Building Bazley's bound for ¹A₁, ³T₂ and ¹T₂ in He₅⁸⁺ (centred tetrahedron, R = 1.25 bohr)

Two electrons move in the continuum around fixed nuclei: He(2), He(3), He(4) and He(5) form a regular tetrahedron, at a distance R from He(1) at its centre, where R = 1.25. In atomic units Ĥ = h₁ + h₂ + 1/r₁₂, with h = −∇²/2 − 2/r_He(1) − 2/r_He(2) − 2/r_He(3) − 2/r_He(4) − 2/r_He(5). Energies omit the nuclear repulsion, 4·4/1.25 + 6·4/2.0412 ≈ 24.558. The point group is Td, with He(1) at (0, 0, 0) and He(2) at (0.72, 0.72, 0.72) and the others placed by symmetry. In each of the sectors ¹A₁ (totally symmetric), ³T₂ (transforming like z) and ¹T₂, the levels are E₀ ≤ E₁ ≤ …, with each multiplet counted once. Which configurations carry the lower bound on E₀?

Bounds are rounded outwards (lower ones down, upper ones up). Gaps and percentages come from the printed numbers.

The states of h below −2.37 are counted by the eigenvalues above 1 of its Birman–Schwinger kernel. Expanding that in 1925 Sturmians, with a bound on the rest, shows that eigenvalue number 27 is at most 0.965, so there are only 26: 4×a₁ + 5×t₂ + 2×e + t₁. Gaussian orbitals |i⟩ approximate those, and 2×t₂ + a₁ + e more, marked °, allow for correlation. Bounds on their residuals prove h ≥ Σ eᵢ|i⟩⟨i| − 2.37(1 − P), where P projects on all 35. These are the main ones used below, with their radius about the centre of charge, their mean inverse distance from each kind of centre (which shows where they sit) and their e:

orbital | √⟨r²⟩ | ⟨1/r_He(1)⟩ | ⟨1/r_He(2)⟩ | e
1a₁ | 0.802 | 2.04 | 0.83 | −8.417
1t₂ | 1.29 | 0.91 | 0.93 | −6.461
2a₁ | 1.39 | 1.39 | 0.86 | −5.559
2t₂ | 1.48 | 0.82 | 0.71 | −4.532
1e | 1.7 | 0.70 | 0.62 | −4.052
3a₁ | 2.0 | 0.59 | 0.64 | −3.505
3t₂ | 2.2 | 0.65 | 0.53 | −3.423
4a₁ | 2.5 | 0.73 | 0.49 | −2.976
6t₂° | 1.8 | 1.01 | 0.72 | −2.067
5a₁° | 1.8 | 1.52 | 0.81 | −1.729

Without repulsion a configuration has its bare energy, the sum of its e. A state with an electron outside P is only known to lie above −8.417 − 2.37 = −10.787, a ceiling on every bound from these orbitals. Bazley's projection restores part of the repulsion: by Cauchy–Schwarz, 1/r₁₂ is at least the operator that is (Q r₁₂ Q)⁻¹ on a set Q of configurations and 0 elsewhere, so that replacement lowers every level. A bound is set either by an eigenvalue of the matrix inside Q or by something left outside. Q starts from the lowest configuration. Each later step adds the lowest one outside if that holds the bound down, and otherwise the one that gains most at that step. The first few give a certificate: with their bare energies D on a diagonal and a rounded matrix M ≥ Q r₁₂ Q, completing squares in D + M⁻¹ − x leaves as many negative ones as there are eigenvalues below x. That is done with the exact M⁻¹ and shown rounded, without terms under 0.0005, and rounding M and x can leave it a little below the table's row for the same configurations. The conclusions use each table's last row, and not these short certificates.

¹A₁ has 5·6/2 (a₁⊗a₁) + 7·8/2 (t₂⊗t₂) + 3·4/2 (e⊗e) + 1·2/2 (t₁⊗t₁) = 50 configurations. From above, 64 correlated Gaussians give −15.6493, which leaves 1.1847 to recover from bare (1a₁)².

added to Q | its bare energy | bound set by | E₀ ≥ | recovered
(1a₁)² | −8.417 − 8.417 = −16.834 | Q's matrix | −15.862 | 82.0%
1a₁ 2a₁ | −8.417 − 5.559 = −13.976 | Q's matrix | −15.796 | 87.6%
(1t₂)² | −6.461 − 6.461 = −12.922 | Q's matrix | −15.778 | 89.1%
(2a₁)² | −5.559 − 5.559 = −11.118 | Q's matrix | −15.768 | 90.0%
1a₁ 4a₁ | −8.417 − 2.976 = −11.393 | Q's matrix | −15.762 | 90.5%
1a₁ 5a₁° | −8.417 − 1.729 = −10.146 | Q's matrix | −15.755 | 91.1%
1t₂ 3t₂ | −6.461 − 3.423 = −9.884 | Q's matrix | −15.751 | 91.4%
all 50 |  | Q's matrix | −15.713 | 94.6%

For the first three, with x = −15.78:

rows of M | rows of M⁻¹, to four decimals | diagonal of D + M⁻¹ − x
1.029  −0.357  0.231 | 1.0829  0.2414  −0.1216 | 0.0289
−0.357  1.415  −0.370 | 0.2414  0.8163  0.1861 | 2.6203
0.231  −0.370  1.323 | −0.1216  0.1861  0.8291 | 3.6871

The quadratic form is about 3.687(v₃ − 0.033v₁ + 0.050v₂)² + 2.611(v₂ + 0.095v₁)² + 0.0014v₁². Outside Q nothing is below 1a₁ 3a₁ at −11.922, so E₀ ≥ −15.78, against the table's −15.778.

³T₂ has 5·7 (a₁⊗t₂) + 7·6/2 (t₂⊗t₂) + 7·3 (t₂⊗e) + 7·1 (t₂⊗t₁) + 3·1 (e⊗t₁) = 87 configurations. From above, 128 correlated Gaussians give −14.1632, which leaves 0.7148 to recover from bare 1a₁ 1t₂.

added to Q | its bare energy | bound set by | E₀ ≥ | recovered
1a₁ 1t₂ | −8.417 − 6.461 = −14.878 | Q's matrix | −14.235 | 90.0%
1t₂ 2a₁ | −6.461 − 5.559 = −12.020 | Q's matrix | −14.216 | 92.6%
1a₁ 3t₂ | −8.417 − 3.423 = −11.840 | Q's matrix | −14.207 | 93.9%
1t₂ 2t₂ | −6.461 − 4.532 = −10.993 | Q's matrix | −14.201 | 94.7%
1a₁ 6t₂° | −8.417 − 2.067 = −10.484 | Q's matrix | −14.196 | 95.4%
2a₁ 3t₂ | −5.559 − 3.423 = −8.982 | Q's matrix | −14.193 | 95.8%
2a₁ 6t₂° | −5.559 − 2.067 = −7.626 | Q's matrix | −14.191 | 96.1%
all 87 |  | Q's matrix | −14.176 | 98.2%

For the first three, with x = −14.208:

rows of M | rows of M⁻¹, to four decimals | diagonal of D + M⁻¹ − x
1.554  −0.323  −0.238 | 0.6772  0.1104  0.0703 | 0.0072
−0.323  1.940  0.066 | 0.1104  0.5340  −0.0041 | 2.7220
−0.238  0.066  2.190 | 0.0703  −0.0041  0.4644 | 2.8324

The quadratic form is about 2.832(v₃ + 0.025v₁ − 0.001v₂)² + 2.722(v₂ + 0.041v₁)² + 0.0010v₁². Outside Q nothing is below 1a₁ 2t₂ at −12.949, so E₀ ≥ −14.208, against the table's −14.207.

¹T₂ has 5·7 (a₁⊗t₂) + 7·8/2 (t₂⊗t₂) + 7·3 (t₂⊗e) + 7·1 (t₂⊗t₁) + 3·1 (e⊗t₁) + 1·2/2 (t₁⊗t₁) = 95 configurations. From above, 128 correlated Gaussians give −13.9674, which leaves 0.9106 to recover from bare 1a₁ 1t₂.

added to Q | its bare energy | bound set by | E₀ ≥ | recovered
1a₁ 1t₂ | −8.417 − 6.461 = −14.878 | Q's matrix | −14.101 | 85.3%
(1t₂)² | −6.461 − 6.461 = −12.922 | Q's matrix | −14.078 | 87.9%
1a₁ 3t₂ | −8.417 − 3.423 = −11.840 | Q's matrix | −14.055 | 90.4%
1a₁ 6t₂° | −8.417 − 2.067 = −10.484 | Q's matrix | −14.039 | 92.1%
1a₁ 2t₂ | −8.417 − 4.532 = −12.949 | Q's matrix | −14.035 | 92.6%
1t₂ 2t₂ | −6.461 − 4.532 = −10.993 | Q's matrix | −14.031 | 93.0%
1t₂ 1e | −6.461 − 4.052 = −10.513 | Q's matrix | −14.028 | 93.3%
all 95 |  | Q's matrix | −14.005 | 95.9%

For the first three, with x = −14.056:

rows of M | rows of M⁻¹, to four decimals | diagonal of D + M⁻¹ − x
1.287  −0.296  −0.303 | 0.8421  0.1635  0.1166 | 0.0201
−0.296  1.513  0.016 | 0.1635  0.6927  0.0178 | 1.8267
−0.303  0.016  2.165 | 0.1166  0.0178  0.4781 | 2.6941

The quadratic form is about 2.694(v₃ + 0.043v₁ + 0.007v₂)² + 1.827(v₂ + 0.089v₁)² + 0.0005v₁². Outside Q nothing is below 1a₁ 2t₂ at −12.949, so E₀ ≥ −14.056, against the table's −14.055.

Taking out of the full Q every configuration with an orbital of one symmetry lowers the bounds by:

orbitals | ¹A₁ | ³T₂ | ¹T₂
a₁ | 1.121 (to bare (1a₁)²) | 0.702 (to bare 1a₁ 1t₂) | 0.873 (to bare 1a₁ 1t₂)
t₂ | 0.058 | 0.702 (to bare 1a₁ 1t₂) | 0.873 (to bare 1a₁ 1t₂)
e | 0.002 | 0.004 | 0.011
t₁ | under 0.001 | 0.001 | 0.001

The full bounds took 49 s. In the vector that attains each (uncertified), the slack comes from the projected repulsion and from replacing h by e. Those two parts reach from the unrounded bound up to that vector's own true energy, and so need not add up to the gap to the Gaussians' upper bound. That gap is also given relative to the ionization energy (the ion's ground energy, from a separate trial function, less this level's upper bound: −8.416 + 15.649 = 7.233 for ¹A₁, −8.416 + 14.163 = 5.747 for ³T₂, −8.416 + 13.967 = 5.551 for ¹T₂).

sector | leading weights | true − projected repulsion | ⟨h₁ + h₂⟩ − bare | gap
¹A₁ | (1a₁)² 0.981, 1a₁ 2a₁ 0.014, (1t₂)² 0.0026 | 1.1338 − 1.0601 = 0.0737 | 0.0028 | 0.0637 (0.88%)
³T₂ | 1a₁ 1t₂ 0.995, 1t₂ 2a₁ 0.0023, 1a₁ 3t₂ 0.0010 | 0.6981 − 0.6874 = 0.0107 | 0.0027 | 0.0128 (0.22%)
¹T₂ | 1a₁ 1t₂ 0.982, (1t₂)² 0.010, 1a₁ 3t₂ 0.0035 | 0.8713 − 0.8292 = 0.0421 | 0.0032 | 0.0376 (0.68%)